CH₃ torsion in 4-cyanotoluene: the A–E splitting

The CH₃ group of 4-cyanotoluene (SMILES Cc1ccc(C#N)cc1) turns about its C–C bond. In cm⁻¹, on 2π-periodic functions,

H = −5.48 d²/dφ² + V, V = 13(1 − cos 6φ)/2.

V was fitted to MP2/def2-TZVP energies along a relaxed scan, and F = 5.48 comes from the reduced moment of inertia; the rounded numbers define H.

H mixes the waves exp(imφ) only within a class of m modulo 6. Let E_A and E_E be the lowest levels for m ≡ 0 and m ≡ 1, and bound δ = E_E − E_A. All claims are about this model, not about experiment.

Bounds, including derived ones and any figure marked "at least", are rounded outwards (lower ones down, upper ones up). Widths and ratios come from the printed numbers.

With c = cos 6φ, V = 6.5 − 6.5c ≥ 0. The positive function exp(bc) has local energy Hψ/ψ = V + 197.28(bc − b²(1 − c²)). At b = 0.0328 that is 6.287758 − 0.029216c + 0.2122417c², least at c = 0.069, so by Barta's inequality both levels are at least 6.286.

In plane waves the diagonal is 5.48m² + 6.5, and m is coupled to m ± 6 by −3.25. For E_E keep the 3 waves m = −5, 1, 7, whose diagonal entries are 143.5, 11.98, 275.02. The lowest eigenvector of this block is about (0.025, 1.000, 0.012), and gives E_E ≤ 11.859626.

Since V ≥ 0 and E_E ≤ 11.9, on the omitted waves H − E_E is at least the diagonal matrix 5.48m² − 11.9, which is 651.18 at m = −11 and 914.22 at m = 13, and larger beyond. Eliminating them (a Schur complement) therefore takes at most Σₘ H_am H_mb/(5.48m² − 11.9) from the block, as a matrix in a and b. The corners lose 3.25²/651.18 = 0.016221 at m = −5 and 3.25²/914.22 = 0.011554 at m = 7. With 11.859613 subtracted from its diagonal, the lowered block has the positive pivots 131.6, 0.04014, 0.0046. So E_E ≥ 11.859613.

Keeping more waves of least |m| in each class gives:

waves | E_A | E_E | δ | width/final δ | time
1 | [6.38, 6.50] | [11.85, 11.99] | [5.35, 5.61] | 0.048 | 2 ms
3 | [6.392969, 6.392977] | [11.859613, 11.859626] | [5.466636, 5.466657] | 3.8×10⁻⁶ | 8 ms
5 | [6.392969, 6.392970] | [11.859613, 11.859614] | [5.466643, 5.466645] | 3.7×10⁻⁷ | 20 ms

Barta's bound misses E_A by 0.11, or 0.020 times δ, and the Schur bound overtakes it with 1 wave. The two levels' brackets separate with 1 wave. For 4-cyanotoluene the splitting is 163.88 to 163.89 GHz, 0.998 of the free rotor's value 5.48 cm⁻¹.

Changing one thing at a time:

change | waves | E_A | δ | lower end/5.466643
CD₃ (F = 2.84) | 5 | [6.2937, 6.2938] | [2.814, 2.815] | 0.515
CT₃ (F = 1.96) | 5 | [6.2017, 6.2018] | [1.923, 1.924] | 0.352
coefficient 13 lowered to 11 | 5 | [5.4233, 5.4234] | [5.470, 5.471] | 1.00
coefficient 13 raised to 15 | 5 | [7.3575, 7.3576] | [5.462, 5.463] | 0.999

Second-order perturbation theory in the coupling 3.25 gives 5.48 − (3.25²/5.48)(1/24 + 1/48 − 2/36) = 5.4666148, which is too low by at least 2.8×10⁻⁵.

Gaps and ratios use the printed bounds unless stated. Intermediate decimals and uncertified values are each rounded from full precision. The final splitting is the row with 5 waves.